Hydrogen in a hard sphere with an electric field

In atomic units and without spin, H = ½p² − 1/r + 0.4z in the continuum ball r < 3, with ψ = 0 at its wall. Enclose E, the lowest level with L_z = 1. Levels are counted within that sector.

Bounds are rounded outwards (lower ones and floors down, upper ones up). Gaps come from the printed numbers.

Split off U = 0.4z, which is at least −1.2 in the ball. The rest separates, and local energies bound its first levels:
level | orbital | at least | with U = −1.2
1 | 2p | 0.481 | −0.719
2 | 3d | 1.292 | 0.092
3 | 4f | 2.203 | 1.003
4 | 3p | 2.516 | 1.316

Try f = r(3 − r)Y(1, 1), where Y(ℓ, m) are normalized spherical harmonics with Condon–Shortley signs.
  zY(1, 1) = r[(√5/5)Y(2, 1)], and ⟨r⟩ = 15/8.
With ⟨½p²⟩ = 7/6 and ⟨1/r⟩ = 7/12, E ≤ 7/6 − 7/12 ≤ 0.584, and the variance is 0.6007. Temple's bound E ≥ ⟨H⟩ − variance/(ρ − ⟨H⟩) needs a floor ρ under level 2 but above ⟨H⟩, and 0.092 is too low.

To raise it, replace U by sU − 1.2(1 − s), so that every level rises with s. A floor ρ for one level then stays valid at larger s. There, each negative root of (H − ρ)v = μ(H − ρ)²v in a basis gives a floor ρ + 1/μ for one of the levels below (Lehmann). With 105 polynomials, and each s chosen beforehand from their Ritz values:
s | floor used | new floors, from level 1 | seconds, given the matrices
0.2 | 1.316 for level 4 | −0.484, 0.330, 1.242 | 0.005
0.95 | 1.242 for level 3 | 0.316, 1.186 | 0.004
With ρ = 1.186 as the floor for level 2, the single function f gives about 0.5833 − 0.6007/0.6027, so E ≥ −0.42. Four orthogonal functions, each normalized, do better:
function | row of H | row of H² | coefficient
r(3 − r)Y(1, 1) | 0.5833, 0.4949, 0.3464, 0 | 0.94099, 3.03462, 0.80829, 0.50143 | 100
r(3 − r)(r − 15/8)Y(1, 1) | 0.4949, 2.8833, 0.1610, 0.2966 | 3.03462, 15.45093, 1.16276, 2.71882 | −19
r²(3 − r)Y(2, 1) | 0.3464, 0.1610, 1.5000, 0.8444 | 0.80829, 1.16276, 4.31418, 10.00490 | −21
r²(3 − r)(r − 21/10)Y(2, 1) | 0, 0.2966, 0.8444, 4.7434 | 0.50143, 2.71882, 10.00490, 44.16210 | 5
That mixture has ⟨H⟩ ≈ 4213.2563/10827 ≈ 0.3891, ⟨H²⟩ ≈ 1879.62529/10827 ≈ 0.17361 and variance 0.0222, so 0.361 ≤ E ≤ 0.390.

Lehmann's lower bound is Temple's for the best mixture. Here it and Ritz's upper bound use polynomials in r, x, y and z that vanish at the wall, and Δ ≈ 0.877 is the distance to level 2.
degree | functions | Lehmann from 1.186 | Ritz | gap/Δ | seconds, given the matrices
2 | 1 | −0.42 | 0.59 | 1.2 | 0.003
3 | 3 | 0.344 | 0.395 | 0.058 | 0.003
4 | 6 | 0.3621 | 0.3674 | 0.0060 | 0.003
5 | 10 | 0.36426 | 0.36522 | 0.0011 | 0.003
6 | 15 | 0.36499 | 0.36511 | 1.4e-4 | 0.003
8 | 28 | 0.36509863 | 0.36509881 | 2.1e-7 | 0.004
The first floor, 0.092, is below E itself.

The best function has ⟨z⟩ ≈ −0.564 (f has 0), and its largest weights are 0.8735 on Y(1, 1), 0.1209 on Y(2, 1), 0.0054 on Y(3, 1), 1.1e-4 on Y(4, 1) and 1.3e-6 on Y(5, 1) (uncertified).

Scaling the applied field:
factor | steps in s | level 2's floor before | after | lower | upper
0.1 | 1 | 1.172 | 1.292 | 0.48005 | 0.48006
0.3 | 1 | 0.932 | 1.288 | 0.47049 | 0.47050
0.7 | 1 | 0.452 | 1.267 | 0.42344 | 0.42345
1 | 2 | 0.092 | 1.186 | 0.36509 | 0.36510
1.3 | 3 | −0.268 | 1.206 | 0.28877 | 0.28879